Using the spin of an open shell in a 2-RDM bound: 5 electrons in 5 orbitals of the cyanomethyl radical with its C2–N bond stretched to 2.25 Å

The cyanomethyl radical (C₂H₂N, SMILES [CH2]C#N, with its heavy atoms numbered from the left), with its C2–N bond stretched from 1.16 to 2.25 Å. It lies in the yz plane. Bond lengths in Å: C1–C2 1.35. We keep 5 electrons in 5 localized ROHF/def2-SVP orbitals of the doublet, and freeze the other 16. Filled in the mean field: 1 = πx(C1–C2), 2 = py(N). Half filled: 3 = px(N). Empty: 4 = py(C2), 5 = πx*(C1–C2).

H = Σ h_pq E_pq + ½ Σ (pq|rs)(E_pq E_rs − δ_qr E_ps), where E_pq = a_p†a_q + b_p†b_q, and a and b annihilate up and down electrons. Our bounds are for this finite model, defined by these rounded integrals, with h_pq = h_qp, (pq|rs) = (qp|rs) = (rs|pq) and all others zero. All energies are in millihartree.
h11 = −1414, h22 = −2010, h33 = −2035, h44 = −1378, h55 = −1161, h13 = −33, h15 = 114, h24 = 59, h35 = −34
(11|11) = 453, (11|22) = 179, (11|33) = 178, (11|44) = 420, (11|55) = 462, (22|22) = 662, (22|33) = 611, (22|44) = 233, (22|55) = 191, (33|33) = 697, (33|44) = 228, (33|55) = 191, (44|44) = 605, (44|55) = 454, (55|55) = 499
(13|13) = 1, (14|14) = 14, (15|15) = 138, (23|23) = 34, (24|24) = 11, (34|34) = 1, (35|35) = 3, (45|45) = 18
(11|13) = −11, (11|15) = 1, (11|24) = 22, (11|35) = −11, (22|13) = 14, (22|15) = −39, (22|24) = −55, (22|35) = 26, (33|13) = 17, (33|15) = −38, (33|24) = −49, (33|35) = 31, (44|13) = −3, (44|15) = −110, (44|24) = 34, (44|35) = −5, (55|13) = −10, (55|15) = −9, (55|24) = 24, (55|35) = −11
(12|14) = 1, (12|23) = 1, (12|45) = −1, (13|15) = −7, (13|24) = −2, (13|35) = 1, (14|25) = −1, (14|45) = −14, (15|24) = −7, (15|35) = −6, (23|25) = 2, (23|34) = −4, (23|45) = −1, (24|35) = −4, (25|45) = 2

How cheaply can we narrow the window on the energy E of the lowest doublet, and how much comes from its spin alone? The variational 2-RDM (two-electron reduced density matrix) lower bound, or bootstrap, is a semidefinite program. Its unknowns are the one- and two-body moments (expectation values), and it minimizes ⟨H⟩ under conditions that the true state meets. The moments that it finds, the minimizer, need not be those of any state. They can be taken real, and averaged over spin rotations and the changes of orbitals' signs that leave H unchanged. For an open shell, averaging over rotations makes the program smaller but the bound weaker. We start with the sum rules ⟨N⟩ = 5, ⟨E_pq N⟩ = 5⟨E_pq⟩ and ⟨S²⟩ = ¾, and with ⟨O†O⟩ ≥ 0 for every O that removes two electrons (the P condition), adds two (Q) or moves one (G). Our plan from the start is to take the state with Sz = S in place of the average over rotations. In the first step we compare that with some cheap conditions, and then we set a target for the gap. At each later step we try further conditions, going on to larger ones, up to a limit, if none gains much. We shortlist them by their results, and from that list keep the cheapest that meets the target, or else the cheapest that gains at least nine tenths as much as the best.

For orbital 1, say, α1 = a1†a1, β1 = b1†b1, α1′ = 1 − α1, n1 = E11, m1 = 2 − n1, q1 = n1 − 1, S1 is its spin, and z1 and s1 project on zero and single occupation. A configuration lists the number of electrons in each orbital. The upper bound comes from a truncated configuration-interaction (CI) trial state, here CI in the configurations 22100, 02102, 11210, 02201, 21110, 02120, 11111, 12002, 20120, 12101, 01211 and 12200, at −5539.102. Its main configurations, with their weights rounded down, are 22100 95.5%, 02102 4.2%, 11210 0.04%, 02201 0.03%, 02120 0.03%, 21110 0.03%. We build several such states with the help of full CI, which is affordable here, and pick one with a small error. Full CI also guides the search, by showing how much is left to gain. Numbers are computed in floating point unless they are called proved. Proved bounds are rounded outwards. Unproved energies and gains can be off by 1 in their last digit, as we round them so that they add up. Working uses the printed numbers, an expectation value given without working uses the unrounded moments, and a 0 may be a small number rounded.

Step 1. P, Q and G give −5540.539, which leaves a gap of 1.437. We show a few of the moments, rounded, in units of 10⁻⁴. We mostly pick ones that differ a lot from the trial state's, or that a test below depends on.
moment | meaning | trial state | minimizer
m2 | holes in py(N) | 11 | 344
z1 | πx(C1–C2) empty | 436 | 451
z2 | py(N) empty | 1 | 9
m2q3 | holes in py(N) times excess electrons in px(N) | 5 | 270
S1·S3 | spin correlation of πx(C1–C2) and px(N) | 0 | 158
S1·S4 | spin correlation of πx(C1–C2) and py(C2) | 0 | 13
E42 | an electron from py(N) to py(C2) | 127 | 449
Against the trial state, the minimizer changes the terms of H that move no electrons by +3.07. Among the others, it saves most on moving an electron from py(N) to py(C2) (−1.33), then two electrons from py(N) and px(N) to py(C2) and πx*(C1–C2) (−0.70), then an electron from πx(C1–C2) to πx*(C1–C2) (−0.68).

In this step we search separately for inequalities that involve the total spin, and reserve up to two numbered tests for them, even if other kinds of test promise more. To find the other numbered tests, we scan thousands of simple inequalities and equations at the minimizer, and pick a few that it breaks, favouring short ones with a large estimated gain.

(1) While πx(C1–C2) holds one electron, the other orbitals have spin 0 or 1, to make ½ in all. Then S1·S = ½(S² + S1² − (S − S1)²) is ¾ or −¼. So S1·S ≤ ¾ s1.
⟨S1·S⟩ = ⟨¾ s1 + S1·S2 + S1·S3 + S1·S4 + S1·S5⟩ = ¾(25) + (−6) + 158 + 13 + (−3) ≈ 181
⟨¾ s1 − S1·S⟩ = ¾(25) − 181 ≈ −162, which is impossible. The trial state gives 1.8.

(2) X = β1′ + β3 − α1′ takes integer values, so X(X − 1) ≥ 0.
⟨½X(X − 1)⟩ = ⟨α1′ − α1′β1′ − α1′β3 + β1′β3⟩ = 464 − 451 − 311 + 206 = −92, which is impossible. The trial state gives 4.5.

(3) X = m2 − q3, or 3 less the electrons in py(N) and px(N), takes integer values, so X² ≥ X.
⟨X⟩ = ⟨m2 − q3⟩ = 344 − 232 = 112
⟨X²⟩ = ⟨1 + m2 + 2 z2 − s3 − 2 m2q3⟩ = 10000 + 344 + 2(9) − 9766 − 2(270) = 56
⟨½X(X − 1)⟩ = ½(56) − ½(112) = −28, which is impossible. The trial state gives 4.6.

Erdahl's T1 condition is ⟨O†O + OO†⟩ ≥ 0 for any sum O of products of three annihilators. The three-body terms cancel. T2 is like T1, but for products of a creator followed by two annihilators. Braces limit O to some orbitals. Three sets in braces give the orbitals for each of O's three factors. Doublet or quartet limits O to that spin. We can ask that a few orbitals have a positive reduced density matrix, with only the electron numbers and spins that the other orbitals can complete. Its higher moments are new unknowns, shared with any other condition on those orbitals.
A condition's cost is its number of Lagrange multipliers: one for an equation or inequality, and r(r + 1)/2 for each spin block with r rows, which makes 1000 for P, Q and G. Its least eigenvalue is that of its matrix at the current minimizer, in the moments' units, with a row for each distinct product of operators. Its gain is the rise in the bound when we add it and solve again. A density matrix has a row for each allowed state. Higher moments are chosen to make the least eigenvalue as large as possible, even where kept conditions share them.
Instead of averaging over rotations, we can take the member |ψ⟩ of the multiplet with Sz = S. Its up and down moments are then separate unknowns, the sum rules say that N↑ − 3, N↓ − 2 and S₊ = Σ a_p†b_p annihilate it, and each block has one change in Sz instead of one spin.
To search for good orbitals for a type of condition, we estimate the gains of many choices, solve with up to three of the most promising, and list the best. Other candidates may just take the orbitals of a numbered test. In all we solve with 15 conditions, and list 9.
condition | cost | least eigenvalue | gain
(1) alone | 1 | – | 0.037
density matrix of {1,3} | 15 | −77 | 0.031
density matrix of {2,3} | 15 | −3.6 | 0.208
(2) for every choice of orbitals | 20 | – | 0.026
quartet T2 on {1,3,5} | 45 | −87 | 0.148
density matrix of {1,2,3} | 103 | −19 | 0.332
T2 on {1,5}†{1,3}{1,5} | 126 | −209 | 0.118
T1 on {1,3,4,5} | 220 | −187 | 0.314
P, Q and G for Sz = S | 2795 | – | 0.828
Taking Sz = S gains most in this table, but we put a low cap on the others' cost. Adding all of T1 instead would gain 0.572 at a cost of 875. As planned, we take Sz = S from now on, and the gap falls to 0.609. We set a target of 0.15.

Step 2.
moment | meaning | trial state | minimizer
m2 | holes in py(N) | 11 | 138
q3 | excess electrons in px(N) | 7 | 91
α2 − β2 | spin density of py(N) | 4 | 93
α3 − β3 | spin density of px(N) | 9986 | 9886
E42 | an electron from py(N) to py(C2) | 127 | 287

The negative eigenvalues of the whole T1 matrix, over spin orbitals, add up to −160 in those units, with most weight on products of the orbitals 145 (20%), 135 (12%), 223 (11%) and 125 (10%). Those of T2 add up to −765, led by 1†15 (5%), 4†15 (5%), 2†15 (5%) and 5†15 (5%).

(4) In a doublet, the spins of py(N) and px(N) are correlated equally along every axis, since S2·S3 − 3 S2z S3z has spin 2, which can't couple ½ to ½.
⟨S2·S3 − 3 S2z S3z⟩ = ⟨½ α2′α3 − ½ β2′α3 − ½ α2′β3 − a2†b3†b2a3 + ½ β2′β3⟩ = ½(22) − ½(111) − ½(19) − (−1) + ½(96) = −5, which is impossible.

Spin-resolved P, Q and G count only the part of O|ψ⟩ whose spin equals its Sz = M ≥ 0. With O′ = [S₊, O] and O″ = [S₊, O′], its squared norm is ⟨O†O⟩ − ⟨O′†O′⟩/(2M + 2) + ⟨O″†O″⟩/(2(2M + 2)(2M + 3)).
(5) O = 2 b1a5 + a1b5 leads to M = ½, and has O′ = 3 b5b1 and O″ = 0.
⟨O†O⟩ = ⟨4 α5 + β5 − 4 β1′α5 − α1′β5 − 4 a1†b5†b1a5⟩ = 4(439) + 436 − 4(437) − 429 − 4(2) = 7
⟨O′†O′⟩ = ⟨9 β5 − 9 β1′β5⟩ = 9(436) − 9(431) = 45
So the part with that spin has a squared norm proportional to 3⟨O†O⟩ − ⟨O′†O′⟩ = 3(7) − 45 = −24, which is impossible. The trial state gives 9.5. Mixing in 24/33.5 ≈ 72% of the trial state would repair it, so alone it can close at most that much of the gap.

The quadrupole sum rules say that all two-body operators of spin 2 have zero expectation in a doublet.
We solve with 13 conditions, and list 10.
condition | cost | least eigenvalue | gain
(5) alone | 1 | – | 0.005
T2 on {2}†{1}{5} | 14 | −4.9 | 0.006
quadrupole sum rules | 55 | – | 0.058
T1 on {2,3,4} | 92 | −13 | 0.075
T1 on {1,3}{1,5}{3,4} | 292 | −8.1 | 0.068
spin-resolved P | 380 | −4.1 | 0.027
spin-resolved Q | 380 | −0.60 | 0.004
T1 on {2,3,4,5} | 620 | −17 | 0.147
T2 on {2,4}†{2,4}{3,5} | 672 | −17 | 0.144
spin-resolved G | 1600 | −3.2 | 0.067
We keep T1 on {2,3,4,5}, and the gap falls to 0.462.

Step 3.
moment | meaning | trial state | minimizer
m2 | holes in py(N) | 11 | 76
q3 | excess electrons in px(N) | 7 | 50
α2 − β2 | spin density of py(N) | 4 | 46
α3 − β3 | spin density of px(N) | 9986 | 9913
E51 | an electron from πx(C1–C2) to πx*(C1–C2) | −32 | −24

The negative eigenvalues of T1 add up to −98, led by 125 (17%), 135 (15%), 145 (14%) and 115 (7%). Those of T2 add up to −560, led by 1†25 (5%), 5†15 (5%), 1†15 (5%) and 4†15 (5%).

(6) In a doublet, the spins of px(N) and py(C2) are correlated equally along every axis, since 3 S3z S4z − S3·S4 has spin 2, which can't couple ½ to ½.
⟨3 S3z S4z − S3·S4⟩ = ⟨½ α3α4 − ½ β3α4 − ½ α3β4 + a3†b4†b3a4 + ½ β3β4⟩ = ½(20) − ½(34) − ½(23) + 9 + ½(13) = −3, which is impossible.

We solve with 19 conditions, and list 12.
condition | cost | least eigenvalue | gain
quadrupole sum rules | 55 | – | 0.039
T1 on {1,4,5} | 92 | −3.8 | 0.047
T2 on {3,5} | 116 | −4.5 | 0.000
T1 on {5}{1,4}{1,3,4,5} | 194 | −7.4 | 0.051
spin-resolved P | 380 | −2.6 | 0.005
spin-resolved Q | 380 | −0.67 | 0.004
T1 on {1,3,4,5} | 620 | −11 | 0.104
T2 on {2,4}†{2,4}{3,5} | 672 | −7.1 | 0.036
density matrices of {1,2,5}, {1,3,4}, {1,4,5} and {2,3,4} | 820 | – | 0.152
T2 on {2,3,4} | 1422 | −4.6 | 0.011
T2 on {2,4}†{2,4}{1,3,5} | 1488 | −7.9 | 0.047
spin-resolved G | 1600 | −1.7 | 0.049
We keep the density matrices of {1,2,5}, {1,3,4}, {1,4,5} and {2,3,4}, and the gap falls to 0.310.

Step 4. The unit is now 10⁻⁵.
moment | meaning | trial state | minimizer
m2 | holes in py(N) | 113 | 403
α2 − β2 | spin density of py(N) | 40 | 238
α3 − β3 | spin density of px(N) | 99862 | 99504
E42 | an electron from py(N) to py(C2) | 1268 | 1755
E51E42 | electrons from πx(C1–C2) to πx*(C1–C2) and from py(N) to py(C2) | 2699 | 3714
Against the trial state, the minimizer changes the terms of H that move no electrons by +0.53. Among the others, it saves most on moving two electrons from πx(C1–C2) and py(N) to py(C2) and πx*(C1–C2) (−0.15), then an electron from πx(C1–C2) to πx*(C1–C2) (−0.13), then two electrons from py(N) and px(N) to py(C2) and πx*(C1–C2) (−0.12).

The negative eigenvalues of T1 add up to −354, led by 125 (14%), 114 (12%), 235 (10%) and 145 (10%). Those of T2 add up to −1710, led by 5†15 (7%), 5†14 (6%), 4†15 (5%) and 5†25 (5%).

(7) This tests the amplitude for moving an electron from px(N) to πx*(C1–C2) with the T2 operators u = a4†b2b3, v = a2†b2b3, w = a4†b2b5 and x = a5†b1b3, writing (u,v) for ⟨u†v + vu†⟩.
(u,u) = ⟨β2β3α4′ + β2′β3′α4⟩ = ⟨β3 − β2′β3 + β2′α4 − β3α4⟩ = 391 − 266 + 63 − 140 = 48
(v,v) = ⟨α2′β2β3 + α2β2′β3′⟩ = ⟨β2′ − α2′β2′ + α2′β3 − β2′β3⟩ = 321 − 22 + 68 − 266 = 101
(w,w) = ⟨β2α4′β5 + β2′α4β5′⟩ = ⟨β5 + β2′α4 − β2′β5 − α4β5⟩ = 4338 + 63 − 69 − 31 = 4301
(x,x) = ⟨β1β3α5′ + β1′β3′α5⟩ = ⟨β3 − β1′β3 + β1′α5 − β3α5⟩ = 391 − 240 + 4386 − 138 = 4399
(u,v) = ⟨a4†a2β2′ − a4†a2β3⟩ = −32 − 10 = −42
(u,w) = ⟨b5†b3 − b5†b3β2′ − b5†b3α4⟩ = −488 − 3 − 17 = −508
(u,x) = ⟨−a5†b2†b1a4⟩ = −262
(v,w) = ⟨−a4†b3†b5a2⟩ = 46
(v,x) = ⟨−a5†b2†b1a2⟩ = 9
(w,x) = 0
For O = 19u + 5v + 2w + x, (O,O) = 361(48) + 25(101) + 4(4301) + 4399 + 190(−42) + 76(−508) + 38(−262) + 20(46) + 10(9) + 4(0) = −14078, which is impossible. The trial state gives 4454.

We solve with 15 conditions, and list 11.
condition | cost | least eigenvalue | gain
(7) with any coefficients | 10 | −37 | 0.015
quadrupole sum rules | 55 | – | 0.017
density matrix of {2,3,5} | 205 | – | 0.111
spin-resolved P | 380 | −38 | 0.006
spin-resolved Q | 380 | −2.4 | 0.001
T1 on {1,5}{2,4}{1,3,5} | 548 | −47 | 0.058
T1 on {1,3,4,5} | 620 | −28 | 0.036
T2 on {4,5}†{1,2}{1,3,5} | 1166 | −33 | 0.010
spin-resolved G | 1600 | −35 | 0.020
all of T1 | 2660 | −50 | 0.095
T2 on {1,3,4,5}†{3,5}{1,2,5} | 4580 | −36 | 0.026
We keep the density matrix of {2,3,5}, and the gap falls to 0.199.

Step 5.
moment | meaning | trial state | minimizer
m2 | holes in py(N) | 113 | 291
q3 | excess electrons in px(N) | 74 | 214
α2 − β2 | spin density of py(N) | 40 | 153
α3 − β3 | spin density of px(N) | 99862 | 99650
E42 | an electron from py(N) to py(C2) | 1268 | 1464

The negative eigenvalues of T1 add up to −244, led by 114 (13%), 125 (12%), 115 (11%) and 235 (9%). Those of T2 add up to −1174, led by 5†15 (7%), 5†14 (6%), 4†15 (6%) and 5†25 (5%).

(8) In a doublet, the spins of py(C2) and πx*(C1–C2) are correlated equally along every axis, since S4·S5 − 3 S4z S5z has spin 2, which can't couple ½ to ½.
⟨S4·S5 − 3 S4z S5z⟩ = ⟨−½ α4α5 + ½ β4α5 + ½ α4β5 − a4†b5†b4a5 − ½ β4β5⟩ = −½(29) + ½(23) + ½(23) − 10 − ½(10) = −6.5, which is impossible.

We solve with 9 conditions, and list 7.
condition | cost | least eigenvalue | gain
quadrupole sum rules | 55 | – | 0.012
spin-resolved P | 380 | −25 | 0.006
spin-resolved Q | 380 | −1.7 | 0.001
T2 on {1,3,5} | 1422 | −8.8 | 0.002
spin-resolved G | 1600 | −18 | 0.010
all of T1 | 2660 | −30 | 0.061
T2 on {1,2,4,5}†{4,5}{1,2,4,5} | 5112 | −14 | 0.001
We keep all of T1, and the gap falls to 0.138.

T2′ extends T2 by letting each of its two squares add its own single annihilators, on any of the same orbitals, to O.
That meets the target. All three spin-resolved conditions and the quadrupole sum rules, in place of our additions, would leave 0.488. Leaving out each addition in turn would lose 0.000, 0.044, 0.077 and 0.061. So T1 on {2,3,4,5}, the costliest that the target can spare, could now be dropped, which would save 620 and leave a gap of 0.138. For comparison, P, Q and G for Sz = S would leave 0.276 with all of T1 at a cost of 2660, or 0.066 with all of T2′ at a cost of 36960.

For the conditions that we kept, the Lagrange multipliers write H as a constant plus terms with nonnegative expectation values (a sum-of-squares certificate, too long to print). Rounding them and the trial state, checking in exact arithmetic and rounding the result outwards proves −5539.241 ≤ E ≤ −5539.102.
Evaluating the certificate in the trial state shows where the remaining gap is, rounded so as to add up: 0.008 in P, 0.018 in Q, 0.054 in G, 0.011 in the density matrices of {1,2,5}, {1,3,4}, {1,4,5} and {2,3,4}, 0.008 in the density matrix of {2,3,5} and 0.039 in all of T1. The other condition has under 0.001. Full CI gives −5539.153, so 0.051 of the gap is the trial state's own error.